Building Bazley's bound for ¹A′, ³A′ and ³A″ in He₂H³⁺ (isosceles triangle with apex angle 90°, R = 0.8 bohr)

Two electrons move in the continuum around fixed nuclei: He(1) and H are each a distance R from He(2), at an angle of 90°, where R = 0.8. In atomic units Ĥ = h₁ + h₂ + 1/r₁₂, with h = −∇²/2 − 2/r_He(1) − 2/r_He(2) − 1/r_H. Energies omit the nuclear repulsion, 2/0.8 + 4/0.8 + 2/1.131 ≈ 9.268. The point group is Cs, with He(1) at (0.51, 0, 0), He(2) at (−0.25, −0.25, 0) and H at (−0.51, 0.51, 0). In each of the sectors ¹A′ (totally symmetric), ³A′ and ³A″ (transforming like z), the levels are E₀ ≤ E₁ ≤ …, with each multiplet counted once. Which configurations carry the lower bound on E₀?

Bounds are rounded outwards (lower ones down, upper ones up). Gaps and percentages come from the printed numbers.

The states of h below −0.98 are counted by the eigenvalues above 1 of its Birman–Schwinger kernel. Expanding that in 1518 Sturmians, with a bound on the rest, shows that eigenvalue number 15 is at most 0.923, so there are only 14: 10×a′ + 4×a″. Gaussian orbitals |i⟩ approximate those, and 8×a′ + 3×a″ more, marked °, allow for correlation. Bounds on their residuals prove h ≥ Σ eᵢ|i⟩⟨i| − 0.98(1 − P), where P projects on all 25. These are the main ones used below, with their radius about the centre of charge, their mean inverse distance from each kind of centre (which shows where they sit) and their e:

orbital | √⟨r²⟩ | ⟨1/r_He(1)⟩ | ⟨1/r_He(2)⟩ | ⟨1/r_H⟩ | e
1a′ | 0.687 | 1.80 | 2.03 | 1.22 | −5.999
2a′ | 1.03 | 1.63 | 1.35 | 1.08 | −3.507
3a′ | 1.23 | 0.91 | 1.10 | 1.24 | −2.864
1a″ | 1.36 | 0.88 | 0.92 | 0.80 | −2.534
4a′ | 1.9 | 0.71 | 0.78 | 0.61 | −2.111
5a′ | 2.3 | 0.65 | 0.61 | 0.60 | −1.504
7a′ | 2.4 | 0.58 | 0.55 | 0.51 | −1.409
2a″ | 2.3 | 0.56 | 0.54 | 0.54 | −1.383
4a″ | 3.1 | 0.44 | 0.45 | 0.42 | −1.211
10a′ | 3.7 | 0.38 | 0.40 | 0.34 | −1.063
7a″° | 2.1 | 0.99 | 1.12 | 0.80 | −0.290
16a′° | 2.1 | 1.23 | 1.33 | 0.81 | −0.055

Without repulsion a configuration has its bare energy, the sum of its e. A state with an electron outside P is only known to lie above −5.999 − 0.98 = −6.979, a ceiling on every bound from these orbitals. Bazley's projection restores part of the repulsion: by Cauchy–Schwarz, 1/r₁₂ is at least the operator that is (Q r₁₂ Q)⁻¹ on a set Q of configurations and 0 elsewhere, so that replacement lowers every level. A bound is set either by an eigenvalue of the matrix inside Q or by something left outside. Q starts from the lowest configuration. Each later step adds the lowest one outside if that holds the bound down, and otherwise the one that gains most at that step. The first few give a certificate: with their bare energies D on a diagonal and a rounded matrix M ≥ Q r₁₂ Q, completing squares in D + M⁻¹ − x leaves as many negative ones as there are eigenvalues below x. That is done with the exact M⁻¹ and shown rounded, without terms under 0.0005, and rounding M and x can leave it a little below the table's row for the same configurations. The conclusions use each table's last row, and not these short certificates.

¹A′ has 18·19/2 (a′⊗a′) + 7·8/2 (a″⊗a″) = 199 configurations. From above, 256 correlated Gaussians give −10.6008, which leaves 1.3972 to recover from bare (1a′)².

added to Q | its bare energy | bound set by | E₀ ≥ | recovered
(1a′)² | −5.999 − 5.999 = −11.998 | Q's matrix | −10.860 | 81.4%
1a′ 4a′ | −5.999 − 2.111 = −8.110 | Q's matrix | −10.828 | 83.7%
1a′ 16a′° | −5.999 − 0.055 = −6.054 | Q's matrix | −10.804 | 85.5%
1a′ 10a′ | −5.999 − 1.063 = −7.062 | Q's matrix | −10.780 | 87.2%
(2a′)² | −3.507 − 3.507 = −7.014 | Q's matrix | −10.761 | 88.5%
(3a′)² | −2.864 − 2.864 = −5.728 | Q's matrix | −10.756 | 88.9%
(1a″)² | −2.534 − 2.534 = −5.068 | Q's matrix | −10.753 | 89.1%
all 199 |  | Q's matrix | −10.675 | 94.7%

For the first three, with x = −10.806:

rows of M | rows of M⁻¹, to four decimals | diagonal of D + M⁻¹ − x
0.879  −0.230  −0.144 | 1.2056  0.1758  0.1340 | 0.0136
−0.230  1.837  −0.340 | 0.1758  0.5904  0.1298 | 3.2864
−0.144  −0.340  1.741 | 0.1340  0.1298  0.6108 | 5.3628

The quadratic form is about 5.363(v₃ + 0.025v₁ + 0.024v₂)² + 3.283(v₂ + 0.053v₁)² + 0.0012v₁². Outside Q nothing is below 1a′ 2a′ at −9.506, so E₀ ≥ −10.806, against the table's −10.804.

³A′ has 18·17/2 (a′⊗a′) + 7·6/2 (a″⊗a″) = 174 configurations. From above, 256 correlated Gaussians give −8.6393, which leaves 0.8667 to recover from bare 1a′ 2a′.

added to Q | its bare energy | bound set by | E₀ ≥ | recovered
1a′ 2a′ | −5.999 − 3.507 = −9.506 | 1a′ 3a′ | −8.863 | 74.2%
1a′ 3a′ | −5.999 − 2.864 = −8.863 | Q's matrix | −8.736 | 88.8%
2a′ 4a′ | −3.507 − 2.111 = −5.618 | Q's matrix | −8.723 | 90.3%
2a′ 16a′° | −3.507 − 0.055 = −3.562 | Q's matrix | −8.717 | 91.0%
2a′ 10a′ | −3.507 − 1.063 = −4.570 | Q's matrix | −8.711 | 91.7%
1a′ 5a′ | −5.999 − 1.504 = −7.503 | Q's matrix | −8.705 | 92.4%
1a′ 7a′ | −5.999 − 1.409 = −7.408 | Q's matrix | −8.701 | 92.9%
all 174 |  | Q's matrix | −8.655 | 98.2%

For the first three, with x = −8.724:

rows of M | rows of M⁻¹, to four decimals | diagonal of D + M⁻¹ − x
1.300  −0.021  −0.233 | 0.7852  0.0109  0.0880 | 0.0032
−0.021  1.418  0.011 | 0.0109  0.7054  −0.0025 | 0.5664
−0.233  0.011  2.077 | 0.0880  −0.0025  0.4914 | 3.5974

The quadratic form is about 3.597(v₃ + 0.024v₁ − 0.001v₂)² + 0.566(v₂ + 0.019v₁)² + 0.0008v₁². Outside Q nothing is below 1a′ 4a′ at −8.110, so E₀ ≥ −8.724, against the table's −8.723.

³A″ has 18·7 (a′⊗a″) = 126 configurations. From above, 256 correlated Gaussians give −7.7826, which leaves 0.7504 to recover from bare 1a′ 1a″.

added to Q | its bare energy | bound set by | E₀ ≥ | recovered
1a′ 1a″ | −5.999 − 2.534 = −8.533 | Q's matrix | −7.863 | 89.3%
1a′ 4a″ | −5.999 − 1.211 = −7.210 | Q's matrix | −7.850 | 91.0%
1a′ 7a″° | −5.999 − 0.290 = −6.289 | Q's matrix | −7.835 | 93.0%
1a″ 4a′ | −2.534 − 2.111 = −4.645 | Q's matrix | −7.827 | 94.1%
1a″ 16a′° | −2.534 − 0.055 = −2.589 | Q's matrix | −7.825 | 94.3%
1a″ 10a′ | −2.534 − 1.063 = −3.597 | Q's matrix | −7.822 | 94.7%
2a′ 2a″ | −3.507 − 1.383 = −4.890 | Q's matrix | −7.820 | 95.0%
all 126 |  | Q's matrix | −7.795 | 98.3%

For the first three, with x = −7.836:

rows of M | rows of M⁻¹, to four decimals | diagonal of D + M⁻¹ − x
1.492  −0.358  −0.206 | 0.7180  0.1215  0.1346 | 0.0210
−0.358  2.962  −0.764 | 0.1215  0.4000  0.1848 | 1.0260
−0.206  −0.764  1.789 | 0.1346  0.1848  0.6534 | 2.2004

The quadratic form is about 2.200(v₃ + 0.061v₁ + 0.084v₂)² + 1.010(v₂ + 0.109v₁)² + 0.0007v₁². Outside Q nothing is below 1a′ 2a″ at −7.382, so E₀ ≥ −7.836, against the table's −7.835.

Taking out of the full Q every configuration with an orbital of one symmetry lowers the bounds by:

orbitals | ¹A′ | ³A′ | ³A″
a′ | 1.323 (to bare (1a′)²) | 0.851 (to bare 1a′ 2a′) | 0.738 (to bare 1a′ 1a″)
a″ | 0.019 | 0.004 | 0.738 (to bare 1a′ 1a″)

The full bounds took 17 s. In the vector that attains each (uncertified), the slack comes from the projected repulsion and from replacing h by e. Those two parts reach from the unrounded bound up to that vector's own true energy, and so need not add up to the gap to the Gaussians' upper bound. That gap is also given relative to the ionization energy (the ion's ground energy, from a separate trial function, less this level's upper bound: −5.998 + 10.600 = 4.602 for ¹A′, −5.998 + 8.639 = 2.641 for ³A′, −5.998 + 7.782 = 1.784 for ³A″).

sector | leading weights | true − projected repulsion | ⟨h₁ + h₂⟩ − bare | gap
¹A′ | (1a′)² 0.988, 1a′ 4a′ 0.0051, (2a′)² 0.0020 | 1.3429 − 1.2658 = 0.0771 | 0.0057 | 0.0742 (1.6%)
³A′ | 1a′ 2a′ 0.991, 1a′ 5a′ 0.0023, 1a′ 7a′ 0.0016 | 0.8392 − 0.8268 = 0.0124 | 0.0056 | 0.0157 (0.59%)
³A″ | 1a′ 1a″ 0.979, 1a′ 4a″ 0.015, 1a′ 7a″° 0.0031 | 0.7130 − 0.7038 = 0.0092 | 0.0061 | 0.0124 (0.70%)